Weighted clusters for the mixed-spin (1, 1/2) Heisenberg model on the triangle-decorated simple cubic lattice, J = (1, 1)

Spins 1 (A sites) and 1/2 (B sites) sit on the infinite simple cubic lattice with an extra site joined to both ends of every bond. Its 3D cell has four sites (A, B1 to B3), and A(1,0,0) is A shifted by (1,0,0) cells. Each cell's nine bonds form two symmetry classes:
class 1, J₁ = 1: A–A(1,0,0), A–A(0,1,0), A–A(0,0,1) (original bonds, making a connected net)
class 2, J₂ = 1: A–B1, A–B1(0,1,0), A–B2, A–B2(0,0,1), A–B3, A–B3(−1,0,0) (making a connected net)
H = Σ J Sᵢ·Sⱼ counts each bond once, with ħ = 1. Bound the ground-state energy per site, e.

Bounds are rounded outwards (lower ones down, upper ones up), and a tiny safety margin can shift even round values. Gaps and percentages come from the printed numbers.

Let c₁, c₂ be the means of ⟨S·S⟩ over each class. Then e = 0.75 c₁ + 1.5 c₂. Adding angular momenta shows c₁ + 2c₂ ≥ −2 on a triangle (B1, A, A(0,−1,0)). Multiplying by 0.75 gives e ≥ −1.5000.

Any state bounds e from above. These repeat a unit along the given cell vectors, perhaps with commuting or disjoint gates on top, so that interval arithmetic can evaluate them on the infinite lattice.
optimized unit | repeated by | e ≤
eight unentangled spins | (1,1,0) (1,0,1) (0,1,1) | −0.8437
eight spins with 18 commuting gates exp(−iθSᶻSᶻ), one a bond, in local axes | (1,1,0) (1,0,1) (0,1,1) | −0.9411
one 13-site and three 1-site clusters | (1,0,1) (1,0,−1) (0,2,0) | −0.8941
one 13-site and three 1-site clusters joined by two 3-site gates | (1,0,1) (1,0,−1) (0,2,0) | −0.9100

For Anderson's cluster bound, spread one cell's total couplings, 3 for c₁ and 6 for c₂, over the matching terms in a cluster, to make an operator W. Averaged over its symmetry copies, ⟨W⟩ = 4e in the ground state, so e ≥ λ/4 for its lowest eigenvalue λ. The weights can be tuned, and other terms added with weights that cancel over equivalent places, since neither changes that average. These are six of 44 clusters tried with tuned weights, each the best trade-off of bound and simplicity in its size range, except VI, picked as a weaker contrast:
I, a class-2 bond with two of its eleven neighbours: A, B1, A(0,−1,0), A(0,1,0)
II, a class-2 bond with four of its eleven neighbours: A, B1, A(0,−1,0), B3(−1,0,0), A(−1,0,0), B3
III, a class-2 bond with six of its eleven neighbours: A, B1, A(0,−1,0), B3(−1,0,0), A(−1,0,0), B3, A(1,0,0), A(0,1,0)
IV, A with nine of its twelve neighbours: A, B3(−1,0,0), B1, B2, B1(0,1,0), B2(0,0,1), A(0,1,0), A(0,−1,0), A(0,0,1), A(0,0,−1)
V, A with ten of its twelve neighbours: A, B3(−1,0,0), A(−1,0,0), B1, B2, B1(0,1,0), B2(0,0,1), A(0,1,0), A(0,−1,0), A(0,0,1), A(0,0,−1)
VI, a class-1 bond with ten of its 21 neighbours: A, A(1,0,0), B3(1,0,0), B3(−1,0,0), B1, B2, B1(1,0,0), B1(0,1,0), B2(1,0,0), B2(0,0,1), B1(1,1,0), B2(1,0,1)

The table has certified lower bounds on e, with the number of free weights in brackets. The gap is from a row's best bound to the best trial state's energy, relative to that energy's magnitude, 0.9411.
cluster | sites | bonds by class | equal weights | tuned weights | added pair terms | added four-site terms | gap | seconds
I | 4 | 2+2 | −1.6415 | −1.4614 (2) | −1.4120 (3) | none free | 50% | <0.1
II | 6 | 2+5 | −1.5267 | −1.3189 (5) | −1.3066 (9) | −1.3058 (21) | 39% | 0.1
III | 8 | 4+6 | −1.3730 | −1.1761 (5) | −1.1580 (14) | −1.1515 (66) | 22% | 2
IV | 10 | 4+9 | −1.3301 | −1.1254 (2) | −1.1238 (4) | −1.1197 (24) | 19% | 2
V | 11 | 5+10 | −1.2751 | −1.0858 (4) | −1.0858 (10) | not run | 15% | 4
VI | 12 | 1+10 | −2.0177 | −2.0177 (1) | −2.0177 (2) | −2.0177 (5) | 114% | 0.6
On V, tuned weights close 57% of the gap from −1.2751 and added pair terms none. The 11 sites of V beat the 12 of VI by 0.9319.

Number the sites of V from 1 to 11. Each row's terms share its weight evenly.
for | terms | equal weight | mean in a ground state of that W | tuned weight
c₁ | 1–3 | 0.6 | −0.933 | 0.6
c₁ | 1–8, 1–9, 1–10, 1–11 | 2.4 | −0.933 | 2.4
c₂ | 1–2 | 0.6 | 0.233 | 0.736
c₂ | 1–4, 1–5, 1–6, 1–7 | 2.4 | 0.233 | 2.944
c₂ | 2–3 | 0.6 | −1.000 | 0.464
c₂ | 4–9, 5–11, 6–8, 7–10 | 2.4 | −1.000 | 1.856
Equal weights let c₂ be −1.000 on 2–3 but 0.233 on the equivalent 1–2. Tuning gives these two terms the weights 0.46 and 0.74, and both means become −0.270 in a mixture of the tuned W's lowest states. For total Sᶻ = 5/2, 7/2, 9/2, 11/2, 13/2, W's lowest levels are −4.3430, −4.3430, −4.3430, −4.3390, −4.3327, and no other sector goes below the least of them. With these rounded weights, interval Cholesky factorization proves W ≥ −4.3431, so e ≥ −1.0858.

So −1.0858 ≤ e ≤ −0.9411, which is 0.0974 to 0.2421 below the unentangled state's −0.8437.
uncertified mean | optimum of cluster V | best trial state | difference × coefficient in e
c₁ | −0.9076 | −0.8962 | 0.0086
c₂ | −0.2700 | −0.1793 | 0.1361
The last column adds up to 0.1447, which is cluster V's gap.

Retuning cluster IV, without added terms, at other values of J₂ gives these bounds, beside its uncertified means:
J₂ | e ≥ | c₁ | c₂
0.25 | −0.9493 | −1.23 | −0.06
0.5 | −0.9838 | −1.19 | −0.12
0.75 | −1.0393 | −1.12 | −0.18
1.25 | −1.2465 | −0.76 | −0.36
1.5 | −1.3942 | −0.59 | −0.42
2 | −1.7511 | −0.21 | −0.53
Used as a trial state at another J₂, the original ground state has energy e + (1.5 c₂)(J₂ − 1), which can't be below that row's bound. Since e ≤ −0.9411, J₂ = 2 gives c₂ ≥ (−1.7511 + 0.9411)/1.5 ≥ −0.540 and J₂ = 0.25 gives c₂ ≤ (−0.9493 + 0.9411)/(−1.125) ≤ 0.008.